Extinction rate of two strains with mutation

Each site of an infinite chain is empty (0) or holds a particle (of strain A or B). Strings of adjacent sites change as follows:
A → 0 at rate 1
B → 0 at rate 1
A → B at rate 0.75
B → A at rate 1
A0 → AA and 0A → AA at rate 0.5 each
B0 → BB and 0B → BB at rate 0.25 each
AB → 00 and BA → 00 at rate 0.25 each
Bound the gap α above the empty state: the supremum of the rates at which the mean particle number decays exponentially from every finite start.

Bounds are rounded outwards (lower ones down, upper ones up). Percentages come from the printed bounds.

Let [w] count the occurrences of a pattern w, with * for any site, and let a prime denote the expected rate of change. Empty sites can be eliminated, as in [A0] = [A] − [AA] − [AB]. Then
[A]′ = −0.75[A] + [B] − [AA] − 0.75[AB] − 0.75[BA]
[B]′ = 0.75[A] − 1.5[B] − 0.5[AB] − 0.5[BA] − 0.5[BB]
[AA]′ = [A] − 4.5[AA] + 0.5[AB] + 0.5[BA] + [A*A] − [AAA] − 0.25[AAB] − [ABA] − 0.25[BAA]
[AB]′ = 0.75[AA] − 4[AB] + [BB] + 0.75[A*B] − 0.75[AAB] − 0.25[ABA] − 0.75[ABB] − 0.25[BAB]
[BA]′ = 0.75[AA] − 4[BA] + [BB] − 0.25[ABA] + 0.75[B*A] − 0.75[BAA] − 0.25[BAB] − 0.75[BBA]
[BB]′ = 0.5[B] + 0.5[AB] + 0.5[BA] − 4.5[BB] − 0.25[ABB] + 0.5[B*B] − 0.5[BAB] − 0.25[BBA] − 0.5[BBB]

Lower bounds. These equations need not close. It is enough to find a combination F, at least a multiple of the particle number, with F′ ≤ −γF in every finite configuration; then α ≥ γ.
- F = 50[A] + 38[B] has F′ = −9[A] − 7[B] − 50[AA] − 56.5[AB] − 56.5[BA] − 19[BB]. On the configurations A, B, AA, AB, BA, BB, −F′/F is 0.18, 0.18, 0.68, 0.82, 0.82, 0.43. In general −F′ − 0.18F = 0.16[B] + 50[AA] + 56.5[AB] + 56.5[BA] + 19[BB] ≥ 0, so α ≥ 0.18.
- F = 8[A] + 7[B] − 3[AA] − 3[AB] − 3[BA] − 2[BB] = 4[A] + 5[B] + 3[0A] + 2[0B] + [A0] + [AA] has F′ = −3.75[A] − 3.5[B] + [AA] − 0.5[BB] − 3[A*A] − 2.25[A*B] + 3[AAA] + 3[AAB] + 4.5[ABA] + 2.75[ABB] − 2.25[B*A] − [B*B] + 3[BAA] + 2.5[BAB] + 2.75[BBA] + [BBB]. On the configurations A, B, AA, AB, BA, BB, −F′/F is 0.47, 0.50, 0.50, 0.60, 0.60, 0.63. In general −F′ − 0.46F = 0.11[B] + 0.07[0A] + 0.17[0B] + 0.45[AA] + 1.59[BB] + 0.75[0AB] + 0.7[0BA] + 3[A0A] + 2.25[A0B] + 0.8[AB0] + 0.3[ABB] + 2.25[B0A] + [B0B] + 0.75[BA0] + 0.2[BBA] ≥ 0, so α ≥ 0.46.

Upper bounds. Ending the process once its particles span more than 2 sites only speeds the decay. The shapes A, B, AA, AB, BA, BB then have the generator G = [[−2.75,0.75,1,0,0,0], [1,−2.5,0,0,0,0.5], [2,0,−4.5,0.75,0.75,0], [1,1,1,−4.75,0,0.75], [1,1,1,0,−4.75,0.75], [0,2,0,1,1,−4.5]]. The vector f = (29, 30, 29, 30, 30, 34) has −Gf = (28.25, 29, 27.5, 29, 29, 33) ≤ 0.975f, so α ≤ 0.975. Widths 1, 2, 3, 5, 7 with f optimized give 1.75, 0.968, 0.717, 0.576, 0.5475 (the last in 2 s).

An F with F′ ≥ −γF likewise gives α ≤ γ. Linear programs over the patterns up to each length, verified in integers, give:
length | α ≥ | α ≤ | seconds
1 | 0.181 | 1.41 | 0.2
2 | 0.502 | 0.754 | 0.2
3 | 0.533 | 0.608 | 0.3
4 | 0.5388 | 0.568 | 0.9
5 | 0.5394 | 0.552 | 12

So 0.5394 ≤ α ≤ 0.5475, a width of 1.5% of the upper bound. Counts of single sites reach 33% of the upper bound.